Barta bounds for the 6gφ level of FN¹⁵⁺ at R = 4

An electron in ℝ³ has H = −½Δ − 9/r_A − 7/r_B in atomic units, with A and B fixed 4 apart. With ξ = (r_A+r_B)/4 and η = (r_B−r_A)/4, 6gφ is ρ³e^(3iφ)f(ξ)g(η), in cylindrical ρ and φ, where f has one node and g has one node. We enclose its energy E without any integral.

Bounds are rounded outwards (lower ones down, upper ones up). Gaps come from the printed bounds.

For E = −(1/8)p², 2r_Ar_B(H−E) acts on fg as the sum of
X = −(ξ²−1)∂² − 8ξ∂ + p²(ξ²−1) − 64ξ and Y = −(1−η²)∂² + 8η∂ + p²(1−η²) − 8η.
X's second eigenvalue α and Y's second β grow with p and cancel at 6gφ, so α + β ≥ 0 at some p proves E ≥ −(1/8)p². Barta's inequality, applied between the nodes, keeps them within the ranges of Xf/f and Yg/g for trial functions with the right numbers of nodes. These ratios have poles unless Xf and Yg vanish at the nodes.

From below, take p = 4.69, t = (ξ−1)/(ξ+1) in [0,1), and f = (ξ+1)^(2.83) e^(−4.69ξ)h(t). Then Xf/f has the term (9.38×6.83 − 64)ξ ≥ 0.0654, and the rest is −37.8654 − 16.4989t − [t(1−t)²h″ + (4 − 15.1t − 7.66t²)h′]/h. Put h = (t−0.242)exp(∫v dt) with v ≈ 0.3697, which makes Xf vanish at 0.242. That makes the rest
−22.8151 − 2.0938t + 2.3656t² − 0.1367t³,
whose turning and end values are −22.8151 at t = 0, −23.2910 at 0.46 and −22.6800 at 1. Adding the ξ term's 0.0654, α ≥ −23.226.
Put g = (η−0.38)exp(∫v dη) with v = ℓ + (η−0.38)(2.2), where ℓ ≈ 1.7765 has the least degree that makes Yg vanish at 0.38. Then Yg/g = 21.9961 − 8η − 21.9961η² − (1−η²)(3.0846 + 4.1383η + 4.84η²) + 8η(0.9405 + 2.2η) − (−4.9502 − 3.5531η − 4.4η²), the last bracket coming from differentiating the factor (η−0.38). That is
23.8617 − 1.0610η − 1.7515η² + 4.1383η³ + 4.84η⁴,
whose turning and end values are 23.8729 at η = −1, 23.4513 at −0.78, 23.9785 at −0.20, 23.5256 at 0.34 and 30.0275 at 1. So β ≥ 23.451, α + β ≥ 0.225, and E ≥ −(1/8)(4.69)² ≥ −2.750. Here and below, coefficients are shown rounded, but each step and value uses the exact ones.

From above, take p = 4.6, and f = (ξ+1)^(2.95) e^(−4.6ξ)h(t). Then Xf/f has the term (9.2×6.95 − 64)ξ ≤ −0.06, and the rest is −38.94 − 17.553t − [t(1−t)²h″ + (4 − 14.5t − 7.9t²)h′]/h. Put h = (t−0.25)exp(∫v dt) with v ≈ 0.422, which makes Xf vanish at 0.25. That makes the rest
−24.629 − 2.231t + 2.848t² − 0.178t³,
whose turning and end values are −24.629 at t = 0, −25.077 at 0.41 and −24.190 at 1. Adding the ξ term's −0.06, α ≤ −24.25.
Put g = (η−0.29)exp(∫v dη) with v = ℓ + (η−0.29)(1.9), where ℓ ≈ 1.267 has the least degree that makes Yg vanish at 0.29. Then Yg/g = 21.16 − 8η − 21.16η² − (1−η²)(2.412 + 2.719η + 3.61η²) + 8η(0.716 + 1.9η) − (−4.935 − 2.533η − 3.8η²)
= 23.683 − 2.462η − 3.358η² + 2.719η³ + 3.61η⁴,
whose turning and end values are 23.677 at η = −1, 23.560 at −0.87, 24.075 at −0.31, 22.047 at 0.62 and 24.192 at 1. So β ≤ 24.20, α + β ≤ −0.05, and E ≤ −(1/8)(4.6)² ≤ −2.645.

At p = 4.69, α's floor −23.226 becomes −35.67 with the node 0.242 at 0.232 and −26.07 with the node 0.242 at 0.252. At p = 4.69, β's floor 23.451 becomes 22.83 with the node 0.38 at 0.33, 21.85 with the node 0.38 at 0.43 and −0.42 without the coefficient 2.2. Without (ξ+1)^(2.83), Xf/f would fall like −26.48ξ and give no bound.

Tuning p, the nodes and the polynomials in the two exponents, of the listed degrees in t and η, gives these bounds on E. It starts from a fit to the finite-difference results below. The slack is how far the floors lie under α and β at the true p.
degrees | lower | upper | gap/(−E) | slack under α, β | time
1, 1 | −3.66 | −2.50 | 43% | 0.05, 16 | 90 ms
1, 2 | −2.733 | −2.666 | 2.5% | 0.05, 0.6 | 90 ms
2, 3 | −2.714 | −2.689 | 0.92% | 0.009, 0.2 | 0.1 s
2, 4 | −2.7103 | −2.7052 | 0.19% | 0.009, 0.08 | 0.1 s
3, 5 | −2.7076 | −2.7063 | 0.048% | 5×10⁻⁵, 0.02 | 0.1 s
4, 7 | −2.706728 | −2.706676 | 0.0019% | 1×10⁻⁵, 0.0005 | 0.1 s
5, 9 | −2.7067096 | −2.7067058 | 0.00014% | <10⁻⁶, 4×10⁻⁵ | 0.2 s

Finite differences, uncertified, give E ≈ −2.70671 and α = −β ≈ −23.86, with f vanishing at t ≈ 0.246 and g vanishing at η ≈ 0.340.